Entropy of ternary arrays with restricted plaquette sums

Each site of the infinite square lattice holds 0, 1 or 2, and every 2×2 block must sum to 3, 5 or 7. All such arrays have weight 1. Bound κ = lim Z^(1/N), where Z sums these weights on a rectangle of N sites with free boundaries. The entropy per site is ln κ.

Bounds are rounded outwards (lower ones down, upper ones up), and the gaps between them come from the printed numbers.

Let λₙ and μₙ be the growth factors of Z per row on an open strip and on a cylinder, with rows of n sites. Building Z column by column instead uses a matrix S that is symmetric, because the weights are mirror symmetric. Rayleigh's principle for S, with half of a strip as trial vector, gives κ^(n−m) ≥ λₙ/λₘ for odd m < n, and tr Sⁿ gives κⁿ ≤ μₙ for even n (Calkin–Wilf).

Each growth factor is the top eigenvalue of a transfer matrix T. Rows equivalent under spatial symmetry form one class, as do those joined by a slash, which continue alike. Entry (i, j) sums the weights of all rows of class j that can follow one of class i. Rows that are forbidden, or that nothing can follow, are left out.

Strip of 1, on 0, 1, 2: T = [1 1 1; 1 1 1; 1 1 1], so λ₁ = 3.
Strip of 2, on 00, 01, 02/11/22, 12: T = [0 0 0 2; 0 0 4 0; 0 2 0 2; 1 0 4 0] has the characteristic factor x⁴ − 18x² + 16, so λ₂ ≈ 4.1306. Closing it changes nothing, so μ₂ = λ₂.
Strip of 3, on 000, 001, 002, 010/101, 011/102, 012, 020/022/111/202/222, 021/112/122, 121/212: T = [0 0 0 0 0 0 0 0 2; 0 0 0 0 0 0 0 3 0; 0 0 0 0 0 1 0 0 2; 0 0 0 0 0 0 6 0 0; 0 0 0 0 2 0 0 3 0; 0 0 1 0 0 0 6 0 0; 0 0 0 2 0 2 0 0 2; 0 1 0 0 2 0 0 3 0; 1 0 2 0 0 0 6 0 0] has the characteristic factor x⁶ − 43x⁴ + 122x² − 24, so λ₃ ≈ 6.3216.
Cylinder of 4, on 0000, 0001, 0002, 0011, 0012, 0022, 0101, 0102/0111, 0112, 0121, 0122, 0202/0222/1111/2222, 0212/1112/1222, 1122, 1212: T = [0 0 0 0 0 0 0 0 0 0 0 0 0 0 2; 0 0 0 0 0 0 0 0 0 0 0 0 3 0 0; 0 0 0 0 0 0 0 0 0 1 0 0 0 0 2; 0 0 0 0 0 0 0 0 2 0 0 0 0 2 0; 0 0 0 0 1 0 0 0 0 0 1 0 3 0 0; 0 0 0 0 0 0 0 0 0 2 0 0 0 0 2; 0 0 0 0 0 0 0 0 0 0 0 8 0 0 0; 0 0 0 0 0 0 0 2 0 0 2 0 3 0 0; 0 0 0 1 0 0 0 0 4 0 0 0 0 2 0; 0 0 1 0 0 2 0 0 0 0 0 8 0 0 0; 0 0 0 0 1 0 0 2 0 0 2 0 3 0 0; 0 0 0 0 0 0 2 0 0 4 0 0 0 0 2; 0 1 0 0 2 0 0 2 0 0 2 0 3 0 0; 0 0 0 2 0 0 0 0 4 0 0 0 0 2 0; 1 0 4 0 0 4 0 0 0 0 0 8 0 0 0] has the characteristic factor x⁶ − 87x⁴ + 658x² − 288, so μ₄ ≈ 8.8704.

Each eigenvalue lies between a Rayleigh quotient and the largest ratio (Tv)ᵢ/vᵢ of a positive vector (Collatz–Wielandt), and what follows uses those enclosures unrounded, or the exact values. The table takes the best m, and gives the least gap so far in ln κ over the entropy, Δ ≈ 0.46 per site.
n | m | κ ≥ | κ ≤ | gap/Δ | time
2 | 1 | 1.3768 | 2.0324 | 85% | <0.01 s
3 | 1 | 1.4516 | – | 73% | <0.01 s
4 | 3 | 1.4679 | 1.7258 | 35% | <0.01 s
5 | 3 | 1.5186 | – | 28% | <0.01 s
6 | 3 | 1.5132 | 1.6584 | 19% | 0.02 s
7 | 5 | 1.5458 | – | 15% | 0.02 s
8 | 5 | 1.5353 | 1.6308 | 12% | 0.2 s
9 | 7 | 1.5555 | – | 10% | 0.2 s
10 | 5 | 1.5442 | 1.6159 | 8.3% | 2 s
11 | 9 | 1.5588 | – | 7.8% | 3 s
12 | 7 | 1.5496 | 1.6063 | 6.5% | 26 s

Parity matters here: μ₃ = 0. The trial vector may also weight the states 0, 1, 2 along each side of the strip: (2, 0, 3) lifts √(λ₃/λ₁) from 1.4516 to 1.5508, and (1, 0, 2) lifts √(λ₅/λ₃) from 1.5186 to 1.5610.

Altogether 1.5610 ≤ κ ≤ 1.6063, so 0.445 ≤ ln κ ≤ 0.474. With activities exp(∓0.5) for state 2, μ₁₂ gives κ ≤ 1.2837 and κ ≤ 2.0631. By convexity, with κ ≥ 1.5610, its share ρ of the sites obeys 0.39 ≤ ρ ≤ 0.56.